A rational local energy for a well with an algebraic tail in two dimensions

(a) A particle in two dimensions has H = −∇² + V with V = −12/(1 + r²)² − 1/(1 + r²)³ (ħ²/2m = 1). E₀ is its lowest energy. Bound E₀ by Barta's inequality, with a polynomial factor in the positive function, and by a trial state.
(b) E₀ is its lowest energy with angular momentum ℓ = 1. The rest is as in (a).

Bounds are rounded outwards (lower ones down, upper ones up). Gaps and percentages come from the rounded numbers as printed.

(a) The ground state has no node, so work among radial states. Here ∇²ψ = ψ″ + ψ′/r, with weight r. Put y = 1/(1 + r²) ∈ (0, 1], so that y′ = −2ry², r² = 1/y − 1 and V = −12y² − y³.

If ψ > 0 and U = Hψ/ψ, the energy of any gψ is ∫ψ²(g′² + Ug²) with the same weight, so E₀ ≥ inf U.

Take ψ = φ = y². Then
  ψ′/φ = −4ry
  ∇²ψ/φ = 16y − 24y²
  U = −16y + 12y² − y³
  U + 227/40 = 227/40 − 16y + 12y² − y³ = (y − 3/4)²(43/16 − y) + (125/16)(y − 73/100)² ≥ 0
so E₀ ≥ −227/40 = −5.675.

Take ψ = (1 − 19y/80)φ with φ = y^(11/5). Then
  ψ′/φ = r(38y²/25 − 22y/5)
  ∇²ψ/φ = 484y/25 − 4736y²/125 + 1596y³/125
  U = (−484y/25 + 3236y²/125 − 5459y³/500 + 19y⁴/80)/(1 − 19y/80)
  (80 − 19y)(U + 137/25) = 2192/5 − 41323y/25 + 51776y²/25 − 21836y³/25 + 19y⁴ = (y − 7/10)²[(1 − y)(20696/25 − 19y) + 8157/500] + 32(y − 7/8)² + (13227/50000 − 191y/1250) ≥ 0
so E₀ ≥ −137/25 = −5.48.

Upper bound. The mean energy of any trial state is at least E₀. The state ψ = y^a has ⟨yⁿ⁺¹⟩/⟨yⁿ⟩ = (2a + n − 1)/(2a + n), and kinetic energy 2a(2a − 1)/(2a + 1). So ⟨H⟩ = 2a(2a − 1)/(2a + 1) − 12(2a − 1)/(2a + 1) − (2a − 1)/(2(a + 1)), which has a minimum near a = 2.15, and a = 9/4 gives E₀ ≤ 63/22 − 84/11 − 7/13 = −1519/286 < −5.311.

A more flexible state does better. Take ψ = (1 − 3y/8)φ with φ = y^(5/2), so that ψ′/φ = r(21y²/8 − 5y). Averaging over the normalized φ², ⟨yⁿ⁺¹⟩/⟨yⁿ⟩ = (n + 4)/(n + 5), so ⟨y⟩ = 4/5, ⟨y²⟩ = 2/3, ⟨y³⟩ = 4/7, ⟨y⁴⟩ = 1/2 and ⟨y⁵⟩ = 4/9. Then
  norm = ⟨1 − 3y/4 + 9y²/64⟩ = 1 − 3/5 + 3/32 = 79/160
  kinetic = ⟨25y − 205y²/4 + 2121y³/64 − 441y⁴/64⟩ = 20 − 205/6 + 303/16 − 441/128 = 509/384
  potential = ⟨−12y² + 8y³ − 15y⁴/16 − 9y⁵/64⟩ = −8 + 32/7 − 15/32 − 1/16 = −887/224
and E₀ ≤ (509/384 − 887/224)/(79/160) = −35405/6636 < −5.335.

So −5.480 ≤ E₀ ≤ −5.335, a gap of 2.7% of the binding energy. Numerically (uncertified) E₀ ≈ −5.3408. On the same scale the lower bounds −5.675 and −5.480 miss it by 6.3% and 2.6%, and the upper bounds −5.311 and −5.335 by 0.56% and 0.11%.

(b) Writing ψ = re^(iθ)f(r) makes f a radial function in 4 dimensions, with ∇²f = f″ + 3f′/r and weight r³.

If f > 0 and U = Hf/f, the energy of any gf is ∫f²(g′² + Ug²) with the same weight, so E₀ ≥ inf U.

Take f = φ = y^(8/5). Then
  f′/φ = −16ry/5
  ∇²f/φ = 96y/25 − 416y²/25
  U = −96y/25 + 116y²/25 − y³
  U + 67/75 = 67/75 − 96y/25 + 116y²/25 − y³ = (y − 1/2)²(713/200 − y) + (3/40)(y − 1/6)² ≥ 0
so E₀ ≥ −67/75 > −0.894.

Take f = (1 − 3y/32)φ with φ = y^(13/8). Then
  f′/φ = r(63y²/128 − 13y/4)
  ∇²f/φ = 65y/16 − 9555y²/512 + 1827y³/512
  U = (−65y/16 + 3411y²/512 − 1763y³/512 + 3y⁴/32)/(1 − 3y/32)
  (32 − 3y)(U + 5/6) = 80/3 − 265y/2 + 3411y²/16 − 1763y³/16 + 3y⁴ = (y − 1/2)²[(1 − y)(1667/16 − 3y) + 9/16] + (1/2)(y − 61/64)² + 613/24576 ≥ 0
so E₀ ≥ −5/6 > −0.834.

Upper bound. The state f = y^a has ⟨yⁿ⁺¹⟩/⟨yⁿ⟩ = (2a + n − 2)/(2a + n), and kinetic energy 8a(a − 1)/(2a + 1). So ⟨H⟩ = 8a(a − 1)/(2a + 1) − 12(a − 1)(2a − 1)/(a(2a + 1)) − (a − 1)(2a − 1)/((a + 1)(2a + 1)), which has a minimum near a = 1.74, and a = 5/3 gives E₀ ≤ 80/39 − 168/65 − 7/52 = −521/780 < −0.667.

A more flexible state does better. Take f = (1 − y/2)φ with φ = y², so that f′/φ = r(3y² − 4y). Averaging over the normalized φ², ⟨yⁿ⁺¹⟩/⟨yⁿ⟩ = (n + 2)/(n + 4), so ⟨y⟩ = 1/2, ⟨y²⟩ = 3/10, ⟨y³⟩ = 1/5, ⟨y⁴⟩ = 1/7 and ⟨y⁵⟩ = 3/28. Then
  norm = ⟨1 − y + y²/4⟩ = 1 − 1/2 + 3/40 = 23/40
  kinetic = ⟨16y − 40y² + 33y³ − 9y⁴⟩ = 8 − 12 + 33/5 − 9/7 = 46/35
  potential = ⟨−12y² + 11y³ − 2y⁴ − y⁵/4⟩ = −18/5 + 11/5 − 2/7 − 3/112 = −137/80
and E₀ ≤ (46/35 − 137/80)/(23/40) = −223/322 < −0.692.

So −0.834 ≤ E₀ ≤ −0.692, a gap of 20% of the binding energy. Numerically (uncertified) E₀ ≈ −0.7036. On the same scale the lower bounds −0.894 and −0.834 miss it by 27% and 19%, and the upper bounds −0.667 and −0.692 by 5.2% and 1.6%.